Temple and Schur bounds for Fe₅ as an edge-capped cubane

Sites 1, 2, 3, 4 are Fe²⁺ (s = 2); site 5 is Fe³⁺ (s = 5/2). H = Σ J Sᵢ·Sⱼ over 8 bonds (model values, cm⁻¹):
J = 16 on 1–5
J = 10 on 2–5
J = 2 on 1–3, 1–4, 2–3, 2–4
J = −2 on 1–2, 3–4
Bound E(S), the lowest energy of total spin S, and find the ground state's spin.

Bounds are rounded outwards (lower ones down, upper ones up), and the squared elements w and the terms of Schur's sum are rounded up. Errors and differences come from the printed numbers.

With S(…) summing spins, H is H₀ = −2 S₁·S₂ + 10 S(1,2)·S₅ − 2 S₃·S₄ + 2 S(1,2,5)·S(3,4) plus V = 6 S₁·S₅ − 2 S₃·S₅ − 2 S₄·S₅. If S(1,2), S(1,2,5) and S(3,4) have spins a, b and c, H₀ has Kambe's levels ε = −6 a(a+1) + 4 b(b+1) − 2 c(c+1) + S(S+1) − 19.75. Piece by piece,
  6 S₁·S₅ ≥ −6×2×(5/2 + 1) = −42
  −2 S₃·S₅ ≥ −2×2×(5/2) = −10
  −2 S₄·S₅ ≥ −2×2×(5/2) = −10
So V ≥ −42 − 10 − 10 = −62.

By Weyl, a sector's nth level is at least its nth ε − 62; ρ is this bound for n = 2. Its first Kambe state has ⟨H⟩ = η ≥ E, where each bond of V adds J × projection factors × the dot product of the groups it joins. V's squared elements w to other states follow from 6j symbols, and only nonzero ones are listed. Temple gives E ≥ η − Σw/(ρ − η) if η < ρ. The Schur complement gives E ≥ L if L < ρ and Σ w/(ε − 62 − L) ≤ η − L.

S = 5/2, 75 multiplets: (a, b, c) = (4, 3/2, 4) at ε = −156, (4, 3/2, 3) at −140, (4, 5/2, 4) at −136, (4, 3/2, 2) at −128, …
  η = −156 + 6×(1/2)×(−25/2) − 2×(1/2)×(−1)×(−15/2) − 2×(1/2)×(−1)×(−15/2) = −208.5, and ρ = −202.
  To (4, 5/2, 4) at −136: w = (−2 − 2)²×25/6 < 66.67
  To (3, 3/2, 4) at −108: w = 6²×135/112 < 43.4
  Temple: E ≥ −208.5 − 110.07/6.5 ≥ −225.44, worse than Weyl's −218.
  Schur: L = −213.74 works, as 66.67/15.74 + 43.4/43.74 ≤ 4.236 + 0.993 = 5.229 ≤ 5.24.

S = 3/2, 60 multiplets: (a, b, c) = (4, 3/2, 3) at ε = −145, (4, 5/2, 4) at −141, (4, 3/2, 2) at −133, (4, 3/2, 1) at −125, …
  η = −145 + 6×(1/2)×(−25/2) − 2×(1/2)×(−1)×(−6) − 2×(1/2)×(−1)×(−6) = −194.5, and ρ = −203.
  To (4, 5/2, 3) at −125: w = (−2 − 2)²×2 = 32
  To (3, 3/2, 3) at −97: w = 6²×135/112 < 43.4
  Temple fails, as η ≥ ρ.
  Schur: L = −203.01 works, as 32/16.01 + 43.4/44.01 ≤ 1.999 + 0.987 = 2.986 ≤ 8.51. Only L < ρ stops L from rising, although V doesn't couple the first state to the second.

S = 7/2, 76 multiplets: (a, b, c) = (4, 3/2, 4) at ε = −149, (4, 3/2, 3) at −133, (4, 5/2, 4) at −129, (4, 3/2, 2) at −121, …
  η = −149 + 6×(1/2)×(−25/2) − 2×(1/2)×(−1)×(−4) − 2×(1/2)×(−1)×(−4) = −194.5, and ρ = −195.
  To (4, 5/2, 4) at −129: w = (−2 − 2)²×33/4 = 132
  To (3, 3/2, 4) at −101: w = 6²×135/112 < 43.4
  Temple fails, as η ≥ ρ.
  Schur: L = −204.98 works, as 132/13.98 + 43.4/41.98 ≤ 9.443 + 1.034 = 10.477 ≤ 10.48.

S = 1/2, 33 multiplets: (a, b, c) = (4, 3/2, 2) at ε = −136, (4, 3/2, 1) at −128, (4, 5/2, 3) at −128, (4, 5/2, 2) at −116, …
  η = −136 + 6×(1/2)×(−25/2) − 2×(1/2)×(−1)×(−9/2) − 2×(1/2)×(−1)×(−9/2) = −182.5, and ρ = −190.
  To (4, 5/2, 2) at −116: w = (−2 − 2)²×1/2 = 8
  To (3, 3/2, 2) at −88: w = 6²×135/112 < 43.4
  Temple fails, as η ≥ ρ.
  Schur: L = −190.01 works, as 8/12.01 + 43.4/40.01 ≤ 0.667 + 1.085 = 1.752 ≤ 7.51. Only L < ρ stops L from rising, although V doesn't couple the first state to the second.

Diagonalization certifies −210.7623 ≤ E(5/2) ≤ −210.7622. Errors from that upper end, relative to η − E ≈ −208.5 + 210.7622 = 2.2622, with Schur and Ritz keeping the lowest Kambe states exactly:
  Weyl: ≥ −218 (320%)
  Temple: ≥ −225.44 (649%)
  1 to 2 states: ≥ −213.74 (132%), ≤ −208.5 (100%)
  3 to 6 states: ≥ −211.28 (23%), ≤ −210.11 (29%)
  9 states: ≥ −210.825 (2.8%), ≤ −210.685 (3.4%)
  16 states: ≥ −210.7694 (0.32%), ≤ −210.752 (0.45%)
Second-order perturbation theory, −208.5 − 66.67/20 − 43.4/48 ≈ −212.74, is too low by 87% of η − E.

For other spins Weyl gives E(9/2) ≥ −202 from (4, 3/2, 4), E(11/2) ≥ −191 from (4, 3/2, 4), E(13/2) ≥ −158 from (4, 5/2, 4), and no less for the rest. So S = 5/2 is lowest, by between −204.98 + 210.7622 = 5.7822 and −194.5 + 210.7623 = 16.2623 cm⁻¹.